Anisotropic two-mode Rabi model with a Stark term and a Kerr term: lowest level of a sector

A doublet (σz = ±1, σ₊ = σ₋† = |↑⟩⟨↓|) couples to untruncated oscillators a and b. In units of a's quantum,
H = a†a + 1.25b†b + 0.5σz + 0.25σz a†a + 0.25a†²a² + 0.4(abσ₊ + a†b†σ₋) + 0.2(a†b†σ₊ + abσ₋).
Enclose the lowest energy E among the states that H connects to |0,0,↓⟩ (no quanta in a, none in b).

Bounds are rounded outwards (lower ones down, upper ones up). Gaps, misses and percentage errors come from the printed numbers.

abσ₊ annihilates |0,0,↓⟩, and a†b†σ₊ and a†b†σ₋ alternately generate |0,0,↓⟩, |1,1,↑⟩, |2,2,↓⟩, |3,3,↑⟩, |4,4,↓⟩, …. In this chain d(n) = ⟨n|H|n⟩ and β(n) = ⟨n−1|H|n⟩², counting sites from 0.
|2j,2j,↓⟩: d(2j) = 2j + 1.25(2j) − 0.5 − 0.25(2j) + 0.25(2j)(2j−1) = j² + 3.5j − 0.5, β(2j) = 0.16(2j)².
|2j+1,2j+1,↑⟩: d(2j+1) = (2j+1) + 1.25(2j+1) + 0.5 + 0.25(2j+1) + 0.25(2j+1)(2j) = j² + 5.5j + 3, β(2j+1) = 0.04(2j+1)².
Thus d = −0.5, 3, 4, 9.5, 10.5, 18, 19, 28.5, … and β = 0, 0.04, 0.64, 0.36, 2.56, 1, 5.76, 1.96, ….

For any weight q > 0, a link can lower the energy by at most qψ(n)² + (β/q)ψ(n−1)², by a completed square. So H ≥ diag R, with R(n) = d(n) − q(n) − β(n+1)/q(n+1) and q(0) = 0. The weights q(2j) = 2(2j) and q(2j+1) = 3.2(2j+1) give
R(2j) = j² + 3.5j − 0.5 − 2(2j) − 0.0125(2j+1) = j² − 0.525j − 0.5125,
R(2j+1) = j² + 5.5j + 3 − 3.2(2j+1) − 0.08(2j+2) = j² − 1.06j − 0.36.
So R = −0.5125, −0.36, −0.0375, −0.42, 2.4375, … and E ≥ R(0) = −0.5125.

Now keep sites 0 to 3 exact. For the tail, q(2j) = 2(2j) and q(2j+1) = 2(2j+1) give
R(2j) = j² + 3.5j − 0.5 − 2(2j) − 0.02(2j+1) = j² − 0.54j − 0.52,
R(2j+1) = j² + 5.5j + 3 − 2(2j+1) − 0.08(2j+2) = j² + 1.34j + 0.84.
Beyond site 3, R(n) ≥ R(4) = 2.4 ≥ x = −0.512, so there the pivots of H − x, eliminated inwards by p(n) = d(n) − x − β(n+1)/p(n+1), are at least q(n). From q(4) = 8, rounding down:
p(3): 10.012 − 2.56/8 → 9.692
p(2): 4.512 − 0.36/9.692 → 4.4748
p(1): 3.512 − 0.64/4.4748 → 3.3689
p(0): 0.012 − 0.04/3.3689 → 0.0001
All are positive, so E ≥ −0.512. The state ψ = (100, −6, 1) has Σψ² = 10037 and Σdψ² = −5000 + 108 + 4 = −4888, and the links subtract 2(600√0.04 + 6√0.64) ≥ 249.6, so ⟨H⟩ ≤ (−4888 − 249.6)/10037 ≤ −0.5118.

The coupling lowers the level by S = d(0) − E ≈ 0.0119. Each row is a separate certificate, whose pivots keep more digits than the worked ones.
last site kept | lower (pivots) | upper (chain cut there) | gap/S | time
1 | −0.51194 | −0.51139 | 0.046 | 3 ms
2 | −0.5118761 | −0.5118693 | 5.7e-4 | 3 ms
3 | −0.51187350 | −0.51187336 | 1.2e-5 | 4 ms
4 | −0.5118734584 | −0.5118734574 | 8.4e-8 | 3 ms

The bound −0.5125 misses by 5.3% of S, of which 94.0% is ⟨R⟩ − R(0) and 6.0% the dropped squares. Uncertified, ⟨a†a⟩ ≈ 0.00374, ⟨b†b⟩ ≈ 0.00374 and ⟨σz⟩ ≈ −0.993.

Second-order perturbation theory about site 0 gives −0.5 − 0.04/3.5 ≈ −0.511429, which is too high by 3.7% of S. Fourth order adds (0.04/3.5²)(0.04/3.5 − 0.64/4.5) ≈ −0.000427, and the sum, −0.511856, is too high by 0.15% of S. Without the odd links (rotating-wave approximation) the lowest level is the unpaired |0,0,↓⟩, at −0.5, which is too high by 100% of S.

With the couplings scaled by λ, new round weights, and the miss and S taken from each row's upper bound:
λ | bound from the least R | E | its miss/S
0.25 | −0.501000 | [−0.500716, −0.500715] | 40%
0.5 | −0.503125 | [−0.502885, −0.502884] | 8.4%
1.5 | −0.53000 | [−0.52810, −0.52809] | 6.8%
2 | −0.5640 | [−0.5539, −0.5538] | 19%
3 | −0.6800 | [−0.6565, −0.6564] | 15%